Closed-walk bounds for the Γ-matrix Kitaev model on a modulated diamond lattice, K = (3, 1, 2)

Spins 3/2, each with five anticommuting Hermitian matrices Γ that square to 1, sit on an infinite diamond lattice with a periodic pattern of couplings. Its 3D cell has four sites (A1, A2, B1, B2), and A2(0,1,0) is A2 shifted by (0,1,0) cells. Each cell's eight bonds form three symmetry classes:
class 1, K₁ = 3: A1–A2, A1–A2(0,1,0) (making chains)
class 2, K₂ = 1: B1–B2, B1–B2(0,1,0) (making chains)
class 3, K₃ = 2: A1–B1, A1–B1(−1,0,0), A2–B2(0,0,−1), A2–B2(−1,0,−1) (making chains)
A site uses a different Γ for each of its bonds in H = Σ K ΓᵢΓⱼ. Bound the ground-state energy per site, e, without assuming a flux sector.

Bounds are rounded outwards (lower ones down, upper ones up). Gaps come from the printed bounds.

Kitaev's mapping turns H into free Majorana fermions with conserved bond signs uᵢⱼ = −uⱼᵢ = ±1. For the best signs, e = −⟨|ε|⟩/2, averaged over the eigenvalues ε of Mᵢⱼ = iKuᵢⱼ. Row sums show |ε| ≤ 10. The moments μₙ = ⟨εⁿ⟩ count closed walks, and odd loops cancel against their reverses. Let w₁, w₂, w₃, w₄, w₅, w₆, w₇ be the mean product of iu around these loops, from −1 (π flux) to 1:
w₁: A1–A2–B2(0,0,−1)–A2(1,0,0)–A1(1,0,0)–B1, two hexagons a cell
w₂: A1–B1–B2(0,1,0)–B1(0,1,0)–A1(0,1,0)–A2(0,1,0), four hexagons a cell
w₃: A1–B1–B2–A2(0,0,1)–B2(−1,0,0)–B1(−1,0,0), two hexagons a cell
w₄: A1–A2–B2(0,0,−1)–A2(1,0,0)–A1(1,0,0)–A2(1,1,0)–B2(0,1,−1)–A2(0,1,0), two octagons a cell
w₅: A1–B1–B2–A2(0,0,1)–A1(0,0,1)–A2(0,1,1)–B2(−1,1,0)–B1(−1,0,0), four octagons a cell
w₆: A1–A2–B2(0,0,−1)–A2(1,0,0)–A1(1,−1,0)–B1(0,−1,0)–B2–B1, four octagons a cell
w₇: A1–B1–B2(0,1,0)–B1(0,1,0)–A1(0,1,0)–B1(−1,1,0)–B2(−1,1,0)–B1(−1,0,0), two octagons a cell
With ΣK² = 26 at A1 and 10 at B1,
  μ₂ = 18
  μ₄ = 662
  μ₆ = 28932 + 864w₁ + 432w₂ + 96w₃
  μ₈ = 1358118 + 103680w₁ + 46080w₂ + 9472w₃ + 10368w₄ + 2304w₅ + 2304w₆ + 128w₇
  μ₁₀ = 66333868 + 8831520w₁ + 3627360w₂ + 732960w₃ + 1607040w₄ + 311040w₅ + 311040w₆ + 14720w₇ + 419600v
where −1 ≤ v ≤ 1 averages the 96 further loops a cell that 10 steps can trace.

Cauchy–Schwarz gives e ≥ −√μ₂/2 ≥ −2.1214. An even polynomial that touches t = |ε| from above at 3 and 7 uses more:
  53361 + 9223t² − 137t⁴ + t⁶ − 42000t = (t − 3)²(t − 7)²(121 + 20t + t²) ≥ 0.
Averaging gives 42000⟨|ε|⟩ ≤ 157613 + 864w₁ + 432w₂ + 96w₃, which is at most 159005, at w₁ = 1, w₂ = 1 and w₃ = 1. So e ≥ −4543/2400 > −1.8930.

For a trial sector, take u = 1 along each bond as listed, but −1 on A1–A2(0,1,0), B1–B2(0,1,0), A1–B1(−1,0,0) and A2–B2(−1,0,−1), repeated in every cell. Then w₁ = 1, w₂ = 1, w₃ = 1, w₄ = 1, w₅ = 1, w₆ = 1 and w₇ = 1, and this sector has μ₄ = 662 and μ₆ = 30324. Hölder's inequality gives e ≤ −√(μ₂³/μ₄)/2 ≤ −1.4840, and polynomials under |ε| of degree 8, 12 and 32 give −1.6719, −1.7447 and −1.8076. An uncertified band sum is −1.8176.

Any even polynomial above |ε| on [0, 10] bounds e from below once every loop is given its worst flux. A linear program picks one of each degree, and Sturm's theorem checks it. The last two columns describe the uncertified optimum, and like the gap they use the loop relations.
degree | loop types | e ≥ | with loop relations | relative gap to −1.8076 | touches at t | w₁, w₂, w₃, w₄
2 | 0 | −2.1214 | −2.1214 | 17% | 4.2 | –
4 | 0 | −2.0129 | −2.0129 | 11% | 3.7, 10.0 | –
6 | 3 | −1.8875 | −1.8875 | 4.4% | 2.6, 6.9 | 1, 1, 1
8 | 7 | −1.8779 | −1.8725 | 3.6% | 2.4, 6.6, 10.0 | 1, 1, 1, 1
10 | 26 | −1.8624 | −1.8477 | 2.2% | 2.0, 5.4, 7.6 | 1, 1, 1, 1
12 | 91 | −1.8620 | −1.8434 | 2.0% | 1.9, 5.2, 7.5, 10.0 | 1, 1, 1, 1
Two loops of type 1 merge into one of type 4, whose sign is their product. That relation requires 2w₁ − w₄ ≤ 1. Without the relations, the optimum at degree 8 has w₁ = 1 and w₄ = −1, which makes the left side 3.

The best lower bound is the table's entry for degree 12 with loop relations, from a separate polynomial that isn't printed. So −1.8434 ≤ e ≤ −1.8076. The 0.0358 between the bounds is too wide for this energy argument to fix the sign of w₁, w₂ or w₃. Only w₁, w₂ and w₃ were tested in this way.